Symmetry sectors of the t–J model on a triangle with a tail

The bonds ⟨ij⟩ are 1–2, 1–3, 2–3, 3–4. N electrons, at most one to a site, hop with amplitude −t and interact by Σ J(Sᵢ·Sⱼ − nᵢnⱼ/4). Enclose the lowest eigenvalue E₀, and find its symmetry, for
  (a) N = 2; t = −1 on 3–4 and 3 elsewhere; J = 6 on 1–2 and 2 elsewhere
  (b) N = 2; t = −1; J = 6
  (c) N = 2; t = 3; J = 4
  (d) N = 2; t = 1 on 1–2, 3–4 and −1 elsewhere; J = 6 on 3–4 and 4 elsewhere

Bounds are rounded outwards (lower ones down, upper ones up), and the distance from E₀ to the levels of any other sector is rounded down.

(a) Label an empty site 0, and order the creation operators by site, ↑ before ↓. A symmetry relabels them, and reordering gives a sign. Take Sᶻ = 0, which every multiplet has. Split the 12 states by their signs under the site swap (1 2) and ↑ ↔ ↓. In a sector, the amplitudes of a few configurations fix the rest, and each row below gives Hψ at one of them.

Sector (+ +), on ↑0↓0, ↑00↓, 00↑↓: [[−3, 1, 0], [1, −3, −3], [0, −6, 0]]. Each diagonal entry, less the sizes of the rest of its row, gives the start of a Gershgorin disc: −4, −7, −6. So no level is below −7.

Sector (+ −), on ↑↓00, ↑0↓0, ↑00↓, 00↑↓: [[−6, −6, 0, 0], [−3, −5, 1, 0], [0, 1, −3, −3], [0, 0, −6, −2]]. Its characteristic polynomial is x⁴ + 16x³ + 54x² − 80x − 156. At x = −9.87 − u, it is u⁴ + 23.48u³ + 164.7414u² + 315.96…u + 0.0881…, which has no zero for u ≥ 0, and at x = −9.86 it has the other sign, about −3.06. So the lowest root lies between −9.87 and −9.86.

Sector (− +), on ↑↓00, ↑0↓0, ↑00↓: [[0, −6, 0], [−3, 3, 1], [0, 1, 3]]. Gershgorin's discs start at −6, −1, 2. So no level is below −6.

Sector (− −), on ↑0↓0, ↑00↓: [[1, 1], [1, 3]]. Gershgorin's discs start at 0, 2. So no level is below 0.

So −9.87 ≤ E₀ ≤ −9.86, in sector (+ −). Every level of the other sectors is at least 2.86 higher. Under ↑ ↔ ↓, total spin S has the sign (−1)^(N/2 − S), and only S = 0 and 1 occur. The spin is 0.

(b) Split the 12 states by their signs under the site swap (1 2) and ↑ ↔ ↓.

Sector (+ +), on ↑0↓0, ↑00↓, 00↑↓: [[1, 1, 0], [1, 1, 1], [0, 2, 0]]. Gershgorin's discs start at 0, −1, −2. So no level is below −2.

Sector (+ −), on ↑↓00, ↑0↓0, ↑00↓, 00↑↓: [[−6, 2, 0, 0], [1, −5, 1, 0], [0, 1, 1, 1], [0, 0, 2, −6]]. Its polynomial is x⁴ + 16x³ + 74x² + 40x − 260. At x = −7.06 − u, it is u⁴ + 12.24u³ + 34.1816u² + 19.97…u + 0.0778…, and at x = −7.05 it is about −0.12. So the lowest root lies between −7.06 and −7.05.

Sector (− +), on ↑↓00, ↑0↓0, ↑00↓: [[0, 2, 0], [1, −1, 1], [0, 1, −1]]. Gershgorin's discs start at −2, −3, −2. So no level is below −3.

Sector (− −), on ↑0↓0, ↑00↓: [[−7, 1], [1, −1]]. Its polynomial is x² + 8x + 6. The lowest root is −4 − √10 ≈ −7.1623.

So E₀ = −4 − √10 ≈ −7.1623, in sector (− −). Every level of the other sectors is at least 0.10 higher. The spin is 0.

(c) Split the 12 states by their signs under the site swap (1 2) and ↑ ↔ ↓.

Sector (+ +), on ↑0↓0, ↑00↓, 00↑↓: [[−3, −3, 0], [−3, −3, −3], [0, −6, 0]]. Gershgorin's discs start at −6, −9, −6. So no level is below −9.

Sector (+ −), on ↑↓00, ↑0↓0, ↑00↓, 00↑↓: [[−4, −6, 0, 0], [−3, −7, −3, 0], [0, −3, −3, −3], [0, 0, −6, −4]]. Its polynomial is x⁴ + 18x³ + 72x² − 68x − 204. At x = −11.14 − u, it is u⁴ + 26.56u³ + 215.0376u² + 500.65…u + 4.95…, and at x = −11.13 it is about −0.035. So the lowest root lies between −11.14 and −11.13.

Sector (− +), on ↑↓00, ↑0↓0, ↑00↓: [[0, −6, 0], [−3, 3, −3], [0, −3, 3]]. Gershgorin's discs start at −6, −3, 0. So no level is below −6.

Sector (− −), on ↑0↓0, ↑00↓: [[−1, −3], [−3, 3]]. Gershgorin's discs start at −4, 0. So no level is below −4.

So −11.14 ≤ E₀ ≤ −11.13, in sector (+ −). Every level of the other sectors is at least 2.13 higher. The spin is 0.

(d) Split the 12 states by their signs under the site swap (1 2) and ↑ ↔ ↓.

Sector (+ +), on ↑0↓0, ↑00↓, 00↑↓: [[−1, −1, 0], [−1, −1, 1], [0, 2, 0]]. Gershgorin's discs start at −2, −3, −2. So no level is below −3.

Sector (+ −), on ↑↓00, ↑0↓0, ↑00↓, 00↑↓: [[−4, 2, 0, 0], [1, −5, −1, 0], [0, −1, −1, 1], [0, 0, 2, −6]]. Its polynomial is x⁴ + 16x³ + 84x² + 152x + 48 = (x + 6)(x³ + 10x² + 24x + 8). At x = −6.5 − u, x³ + 10x² + 24x + 8 is −(u³ + 9.5u² + 20.75u + 0.125), and at x = −6.49 it is about 0.082. The factor x + 6 vanishes at −6. So the lowest root lies between −6.5 and −6.49.

Sector (− +), on ↑↓00, ↑0↓0, ↑00↓: [[0, 2, 0], [1, 1, −1], [0, −1, 1]]. Gershgorin's discs start at −2, −1, 0. So no level is below −2.

Sector (− −), on ↑0↓0, ↑00↓: [[−3, −1], [−1, 1]]. Gershgorin's discs start at −4, 0. So no level is below −4.

So −6.5 ≤ E₀ ≤ −6.49, in sector (+ −). Every level of the other sectors is at least 2.49 higher. The spin is 0.